The ground-state spin of Fe₁₁ as an 11-site fragment of the triangular lattice

Sites 1, 3, 5…9 are Fe³⁺ (s = 5/2); sites 2, 4, 10, 11 are Fe²⁺ (s = 2). H = Σ J Sᵢ·Sⱼ over 18 bonds (model values, cm⁻¹):
J = 30 on 3–5, 3–6, 5–8, 6–7, 7–9, 8–9
J = 20 on 1–4, 2–3, 3–4, 4–7, 7–10
J = 10 on 5–6, 6–8, 6–9
J = −4 on 2–5, 4–6, 8–11, 9–10
Without diagonalizing, which total spin from 1/2 to 51/2 has the least energy E(S)? M is the total Sᶻ.

Bounds, including those in the coupled state's steps, are rounded outwards (lower ones down, upper ones up). Differences and the percentage come from the printed bounds.

Lieb–Mattis fails on the loop 3–5–6–3, with its 3 antiferromagnetic bonds. A best collinear state turns 2, 4, 5, 6, 9, 10 down and frustrates 5–6, 6–9, for an energy −1892.5 + 2×125 = −1642.5 and |M| = 3/2.

S(A) sums the spins on the sites A, and a ⊗ b → c gives the sizes of two spins and of their sum. In a coupled state Sᵢ acts as gᵢS(A) (projection theorem), with g = 1 at first. Joining A to B adds the energy K times the product S(A)·S(B), where K = Σ J gᵢgⱼ over the bonds between them:
  Align S(2,4,5,6) to 9: g = 2/9 for s = 2 and 5/18 for s = 5/2, inner bonds −2×4×5 + 10×6.25 = 22.5.
  Align S(7,8,11) to 7: g = 2/7 for s = 2 and 5/14 for s = 5/2, inner bonds −4×5 = −20.
  S(2,4,5,6) with S₃, 9 ⊗ 5/2 → 13/2: product (48.75 − 90 − 8.75)/2 = −25, K = 2×20×(2/9) + 2×30×(5/18) = 230/9, energy −5750/9; g scales by (90 − 25)/48.75 = 4/3 and −1/3.
  S(2…6) with S₁₀, 13/2 ⊗ 2 → 17/2: product (80.75 − 48.75 − 6)/2 = 13, K = 0, energy 0; g scales by (48.75 + 13)/80.75 = 13/17 and 4/17.
  S₁ with S(2…6,10), 5/2 ⊗ 17/2 → 6: product (42 − 8.75 − 80.75)/2 = −23.75, K = 20×(104/459) = 2080/459, energy < −107.62; g scales by (8.75 − 23.75)/42 = −5/14 and 19/14.
  S(1…6,10) with S₉, 6 ⊗ 5/2 → 17/2: product (80.75 − 42 − 8.75)/2 = 15, K = 10×(1235/3213) − 4×(38/119) = 1178/459, energy 5890/153; g scales by (42 + 15)/80.75 = 12/17 and 5/17.
  S(1…6,9,10) with S(7,8,11), 17/2 ⊗ 7 → 3/2: product (3.75 − 80.75 − 56)/2 = −66.5, K = 20×(3952/18207)×(5/14) + 2×30×(4940/18207)×(5/14) + 10×(4940/18207)×(5/14) + 2×30×(5/17)×(5/14) + 20×(456/2023)×(5/14) > 16.2461, energy < −1080.36.
So min E ≤ 22.5 − 20 − 5750/9 − 107.62 + 5890/153 − 1080.36 < −1785.8, with S = 3/2. A matrix-product state certifies E(3/2) ≤ −1831.5. Any sector with a lower bound above that is out.

Split H − 76M into solvable pieces, whose minima add up to a lower bound. M′ is a piece's own M:
  20 S₁·S₄ − 70M′ is least at 5/2 ⊗ 2 → 5/2: 20×(−3) − 70×(5/2) = −235
  9 S₂·S₃ − 21M′ is least at 2 ⊗ 5/2 → 3/2: 9×(−5.5) − 21×(3/2) = −81; likewise S₇·S₁₀
  −4 S₂·S₅ is least at 2 ⊗ 5/2 → 9/2: 4×(−5) = −20; likewise S₉·S₁₀
  −4 S₄·S₆ is least at 2 ⊗ 5/2 → 9/2: 4×(−5) = −20
  13 S₅·S₈ − 26M′ is least at 5/2 ⊗ 5/2 → 1: 13×(−7.75) − 26×1 = −126.75; likewise S₈·S₉
  −4 S₈·S₁₁ is least at 5/2 ⊗ 2 → 9/2: 4×(−5) = −20
  8 S₃·S(2,5) − 24M′ is least at 5/2 ⊗ 9/2 → 2: 8×(−13.75) − 24×2 = −158; likewise S₇·S(9,10)
  3 S₃·S(2,6) − 9M′ is least at 5/2 ⊗ 9/2 → 2: 3×(−13.75) − 9×2 = −59.25; likewise S₇·S(6,10)
  15 S₃·S(4,5,6) is least at 5/2 ⊗ 7 → 9/2: 15×(−20) = −300; likewise S₇·S(4,6,9)
  12 S₈·S(5,9) is least at 5/2 ⊗ 5 → 5/2: 12×(−15) = −180
  3 S(3,5,6)² − 14M′ is least at spin 3/2: 3×3.75 − 14×(3/2) = −9.75; likewise S(6,7,9)²
  2 S(5,6,8)² − 10M′ is least at spin 3/2: 2×3.75 − 10×(3/2) = −7.5; likewise S(6,8,9)²
  5 S(3,7)·S(4,6) − 6M′ is least at 5 ⊗ 9/2 → 1/2: 5×(−27) − 6×(1/2) = −138
  S(3,8)·S(5,6) − 2M′ is least at 5 ⊗ 5 → 1: −29 − 2×1 = −31; likewise S(6,9)·S(7,8)
Bonds in several pieces get their full J: 9 + 8 + 3 = 20 on 2–3; 15 + 5 = 20 on 3–4; 15 + 8 + 6 + 1 = 30 on 3–5; 15 + 6 + 5 + 3 + 1 = 30 on 3–6; 6 + 4 = 10 on 5–6; 13 + 12 + 4 + 1 = 30 on 5–8; 2×4 + 2×1 = 10 on 6–8 (and bonds equivalent by symmetry). The pieces' fields total 70 on 1; 24 + 21 + 9 = 54 on 2, 10; 24 + 21 + 14 + 9 + 6 + 2 = 76 on 3, 7; 70 + 6 = 76 on 4; 26 + 24 + 14 + 10 + 2 = 76 on 5, 9; 2×14 + 2×10 + 2×9 + 6 + 2×2 = 76 on 6; 2×26 + 2×10 + 2×2 = 76 on 8; 0 on 11. The field missing on single spins costs at most 6×(5/2) + 2×22×2 + 76×2 = 255. Subtract the squares' s(s+1) terms, 262.5. The sum is −235 − 2×81 − 2×20 − 20 − 2×126.75 − 20 − 2×158 − 2×59.25 − 2×300 − 180 − 2×9.75 − 2×7.5 − 138 − 2×31 − 255 − 262.5 = −2697, so at M = S, E(S) ≥ −2697 + 76S. That reaches −1831.5 at S ≈ 11.39, and excludes S ≥ 23/2.

A moment bound minimizes ⟨H⟩ requiring only ⟨O†O⟩ ≥ 0 for spin polynomials O of a given degree (at degree 3, scalars and vectors on connected sites), and that S² acts as S(S+1) in the moments used. Optimality adds two facts about a sector's lowest state: ⟨[H, Sᵢ·Sⱼ×Sₖ]⟩ = 0, and ⟨[O, [H, O]]⟩ ≥ 0 for O = Σ c Sᵢ·Sⱼ. Certified bounds on E(S) (costs are for S = 3/2), with a dash where one wasn't run:
S | multiplets | degree 1 (34 moments, <0.1 s) ≥ | degree 2 (860, 1 s) ≥ | + optimality (860, 2 s) ≥ | + degree 3 (3925, 30 s) ≥ | trial ≤
1/2 | 418,900 | −2268.7 | −1792.6 | −1791.8 | −1788.4 | −1788.0
3/2 | 798,760 | −2327.8 | −1833.9 | −1833.3 | −1831.7 | −1831.5
5/2 | 1,106,320 | −2323.2 | −1830.0 | −1829.4 | −1827.6 | −1827.3
7/2 | 1,318,746 | −2316.1 | −1824.1 | – | – | –
9/2 | 1,426,260 | −2306.4 | −1816.2 | – | – | –
11/2 | 1,432,355 | −2293.7 | −1805.3 | – | – | –
13/2 | 1,351,770 | −2276.8 | −1787.1 | – | – | –
15/2 | 1,206,855 | −2254.3 | −1762.2 | – | – | –
17/2 | 1,023,208 | −2224.8 | −1728.6 | – | – | –
19/2 | 825,508 | −2187.0 | −1682.8 | – | – | –
21/2 | 634,300 | −2138.9 | −1619.9 | – | – | –
The spins not listed are already excluded.

Degree 1 removes none; degree 2 removes S = 1/2 and 5/2 to 21/2. E(3/2) is enclosed to 0.2 cm⁻¹ (0.011% of 1831.5). So the ground state has S = 3/2, as the collinear state suggests. The lowest level of another spin lies between −1827.6 + 1831.5 = 3.9 and −1827.3 + 1831.7 = 4.4 cm⁻¹ higher.

Uncertified mean ⟨Sᶻᵢ⟩ at M = S = 3/2 in the last relaxation (trial state in brackets): −1.45 (−1.45) on {1}, 1.37 (1.37) on {2,10}, −1.44 (−1.44) on {3,7}, 1.18 (1.18) on {4}, 1.51 (1.51) on {5,9}, 1.52 (1.52) on {6}, −1.42 (−1.42) on {8}, −1.20 (−1.20) on {11}. Over all sites they add up to M, apart from rounding.